The order of the levels of the Haken exciton potential

In the continuum in three dimensions, H = −½∇² + V(r) in atomic units, with V(r) = −(1 + 0.25(e^(−2r) + e^(−4r)))/r. A level's label starts with its number of radial nodes plus ℓ + 1. In what order do the lowest levels come, and how short a proof does each step have?

Bounds are rounded outwards (lower ones down, upper ones up), and each staircase's heights away from the curve that it bounds, sometimes with an extra margin. Gaps between levels come from the printed numbers.

At a fixed energy ε, w = √r times the radial function obeys w″ = Qw in the variable ln r, with Q = (ℓ + ½)² + 2r²(V − ε). By Sturm's theorem its zeros count the sector's levels below ε, and raising Q can only remove zeros. So a staircase above Q can prove that one level is below ε, and a staircase below Q that the next is above. The table lists consecutive levels from a validated integration, with the running number of states, not counting spin. It then gives the gap to the next level, between the middles of their intervals and relative to the lower one's binding energy, a separating ε, and the fewest steps found for the two staircases, with at most 60 each and round radii.

level | E between | states | gap | ε | steps
1s | −0.6136 and −0.6135 | 1 | 78% | −0.3 | 5 + 4
2s | −0.1366 and −0.1365 | 2 | 7.8% | −0.129 | 60 + 51
2p | −0.1260 and −0.1259 | 5 | 53% | −0.09 | 6 + 7
3s | −0.05885 and −0.05884 | 6 | 5.1% | – | none found
3p | −0.055854 and −0.055853 | 9 | 0.52% | – | none found
3d | −0.055563 and −0.055562 | 14 | 41% | −0.049 | 9 + 8
4s | −0.03262 and −0.03261 | 15 | 3.8% | – | none found
4p | −0.031380 and −0.031379 | 18 | 0.40% | – | none found
4d | −0.031255 and −0.031254 | 23 | – | – | –

Three of these pairs of staircases are written out below. On a step of height ±k², let a be k times its length in ln r. Then y = w′/w becomes k(y + k tanh a)/(k + y tanh a) for +k², and k(y − k tan a)/(k + y tan a) for −k². A finite first step starts w at y = k, and the last step adds a zero if it's entered with y < −k. A wall is an infinitely high step, which starts w at zero or ends the count. Each row gives the radius where a step ends, its height (proved in interval arithmetic), a, the new y and the zeros so far. The proof itself uses unrounded a and y.

For 1s < −0.3, Q = 0.25 − 2r + 0.6r² − 0.5r e^(−2r) − 0.5r e^(−4r), and a staircase above Q must give at least one zero:
r | height | a | y | zeros
0.27 | 0.26 | – | 0.5099 | 0
0.68 | −0.37 | 0.5618 | 0.08312 | 0
2.55 | −0.94 | 1.281 | −2.464 | 0
4.5 | 3.4 | 1.047 | 23.57 | 1
∞ | wall | – | – | 1

For 2s > −0.3, Q = 0.25 − 2r + 0.6r² − 0.5r e^(−2r) − 0.5r e^(−4r), and a staircase below Q must give at most one zero:
r | height | a | y | zeros
0.076 | 0.04 | – | 0.2000 | 0
0.32 | −0.46 | 0.9750 | −0.5578 | 0
4.1 | −1.45 | 3.071 | −0.4578 | 1
∞ | 2.13 | – | k ≈ 1.459 | 1

For 2p < −0.09, Q = 2.25 − 2r + 0.18r² − 0.5r e^(−2r) − 0.5r e^(−4r), and a staircase above Q must give at least one zero:
r | height | a | y | zeros
1.25 | 2.26 | – | 1.503 | 0
2.25 | −0.02 | 0.08313 | 0.7910 | 0
3.3 | −1.35 | 0.4450 | 0.1788 | 0
7.8 | −2.39 | 1.330 | −4.156 | 0
14.5 | 11.1 | 2.066 | 4.470 | 1
∞ | wall | – | – | 1

For 3s > −0.09, Q = 0.25 − 2r + 0.18r² − 0.5r e^(−2r) − 0.5r e^(−4r), and a staircase below Q must give at most two zeros:
r | height | a | y | zeros
0.075 | 0.04 | – | 0.2000 | 0
0.235 | −0.33 | 0.6561 | −0.1910 | 0
0.58 | −0.97 | 0.8898 | −1.849 | 0
2.35 | −3.47 | 2.606 | −0.4686 | 1
9.9 | −5.31 | 3.314 | −0.9015 | 2
13.5 | −1.91 | 0.4286 | −2.184 | 2
∞ | 6.05 | – | k ≈ 2.460 | 2

For 3d < −0.049, Q = 6.25 − 2r + 0.098r² − 0.5r e^(−2r) − 0.5r e^(−4r), and a staircase above Q must give at least one zero:
r | height | a | y | zeros
2.9 | 6.26 | – | 2.502 | 0
4.4 | 1.27 | 0.4698 | 1.519 | 0
5.8 | −0.65 | 0.2227 | 0.9365 | 0
7.4 | −2.05 | 0.3488 | 0.3359 | 0
13 | −3.18 | 1.005 | −1.906 | 0
15.5 | −1.2 | 0.1927 | −3.209 | 0
19.5 | 4.52 | 0.4881 | −7.091 | 0
30 | 34.46 | 2.529 | 6.720 | 1
∞ | wall | – | – | 1

For 4s > −0.049, Q = 0.25 − 2r + 0.098r² − 0.5r e^(−2r) − 0.5r e^(−4r), and a staircase below Q must give at most three zeros:
r | height | a | y | zeros
0.059 | 0.08 | – | 0.2828 | 0
0.165 | −0.18 | 0.4363 | 0.06485 | 0
0.36 | −0.59 | 0.5993 | −0.4347 | 0
0.74 | −1.28 | 0.8152 | −2.762 | 0
2.9 | −4.74 | 2.974 | −1.969 | 1
17.5 | −9.96 | 5.673 | 0.1659 | 3
22 | −4.74 | 0.4982 | −0.9779 | 3
∞ | 3.68 | – | k ≈ 1.918 | 3